An exciton in a square quantum well

An electron and a hole with m_h/m_e = 3 lie between hard walls at z = 0 and 0.75. With p their relative momentum in the plane and r their distance, H = ½p² − 0.375∂²/∂z_e² − 0.125∂²/∂z_h² − 1/r, in effective atomic units. In the continuum, enclose E, the second level with L_z = 0 that is even about the midplane, measured from (8/9)π².

Bounds are rounded outwards (lower ones down, upper ones up), with the costs Δ rounded down, and θ and the lowest K up. Percentages come from the printed bounds, and the one after “at most” is rounded up.

With ρ the distance in the plane, 1/r ≤ 1/ρ gives the two-dimensional level n = 3/2, E ≥ −2/9.

Subband n is sin(nπz/0.75). The next six pairs of electron and hole subbands of even parity, (1, 3), (2, 2), (1, 5), (2, 4), (3, 1) and (3, 3), cost 2, 3, 6, 6, 6 and 8 times (8/9)π² more than the lowest, or at least Δ = 17.5, 26.3, 52.6, 52.6, 52.6 and 70.1. Hydrogen's ground state gives ⟨1/r⟩ ≤ √(2⟨K⟩) for the whole kinetic energy K. The ratio of that bound to K's excess over the threshold falls as K grows. So in the higher subbands it is greatest at their lowest K, about 26.4, where it's √52.8/17.5 ≤ θ = 0.42. So 0.58Δ is left after the attraction. Let V(ρ) be the elements of 1/r from the lowest subband, with V₁ the diagonal one. Keeping that subband alone, the planar well of depth V₁ bounds E from above. Completing a square with each higher subband's remaining cost gives the deeper well W = V₁ + ΣV²/(0.58Δ), which bounds it from below. The table shows three of the V. Its W sums five, unrounded, and charges the rest of the variance to the sixth Δ.
ρ | 1/ρ | V₁ | V to (1, 3) | V to (2, 2) | V to (1, 5) | variance of 1/r | W | 0.99/ρ + 0.003
0.03 | 33.3 | 10.7 | −2.2 | 4.3 | −0.046 | 73 | 13.6 | 33.0
0.06 | 16.7 | 8.03 | −1.4 | 2.6 | −0.044 | 20 | 8.96 | 16.5
0.1 | 10.0 | 6.19 | −0.87 | 1.6 | −0.039 | 5.9 | 6.50 | 9.90
0.2 | 5.00 | 3.97 | −0.35 | 0.64 | −0.027 | 0.75 | 4.02 | 4.95
0.4 | 2.50 | 2.29 | −0.096 | 0.17 | −0.012 | 0.048 | 2.30 | 2.48
0.8 | 1.25 | 1.22 | −0.017 | 0.030 | −0.0028 | 0.0015 | 1.22 | 1.24
1 | 1.00 | 0.983 | −0.0095 | 0.016 | −0.0016 | 4.5e-4 | 0.983 | 0.993
3 | 0.333 | 0.333 | −3.9e-4 | 6.7e-4 | −7.1e-5 | 7.7e-7 | 0.333 | 0.333
5 | 0.200 | 0.200 | −8.5e-5 | 1.5e-4 | −1.6e-5 | 3.6e-8 | 0.200 | 0.201
10 | 0.100 | 0.100 | −1.1e-5 | 1.8e-5 | −2.0e-6 | 5.7e-10 | 0.100 | 0.102
The last column is proved to exceed W, so E ≥ −0.003 − 0.99²/(2·1.5²) ≥ −0.221. The mean squared separation along z is 0.5625·(1/6 − 1/π²) ≈ 0.0368, so far out V₁ ≈ 1/ρ − 0.0184/ρ³.

Fine staircases put V₁'s level between −0.18400 and −0.18365, so E ≤ −0.18365. All the V² add up to the variance of 1/r in the lowest subband, so W's sum can stop after a few terms, with the remainder charged to the next Δ:
terms | next Δ | lower | gap/binding | seconds
0 | 17.5 | −0.19127 | 4.1% | 0.8
1 | 26.3 | −0.18888 | 2.8% | 0.8
2 | 52.6 | −0.18727 | 2.0% | 0.8
3 | 52.6 | −0.18727 | 2.0% | 0.8
5 | 70.1 | −0.18694 | 1.8% | 0.9
So one subband misses at most 1.8% of the binding energy, which is taken at the upper bound. The staircases' own error is 11% of the last gap.

The one-subband state has ⟨ρ⟩ ≈ 4.20 and ⟨V₁⟩ ≈ 0.345, and ⟨V²⟩/Δ is 0.0051/17.5 ≈ 2.9e-4 for (1, 3), 0.018/26.3 ≈ 6.8e-4 for (2, 2), 1.1e-5/52.6 ≈ 2.1e-7 for (1, 5), 0.0019/52.6 ≈ 3.6e-5 for (2, 4) and 0.0051/52.6 ≈ 9.7e-5 for (3, 1) (uncertified).

Scaling the width, with each E measured from its own subband:
width | θ | lower | upper | gap/binding
0.225 | 0.13 | −0.205081 | −0.204666 | 0.20%
0.45 | 0.25 | −0.19517 | −0.19397 | 0.62%
0.6 | 0.34 | −0.19049 | −0.18842 | 1.1%
0.75 | 0.42 | −0.18694 | −0.18365 | 1.8%
0.9 | 0.5 | −0.18455 | −0.17946 | 2.8%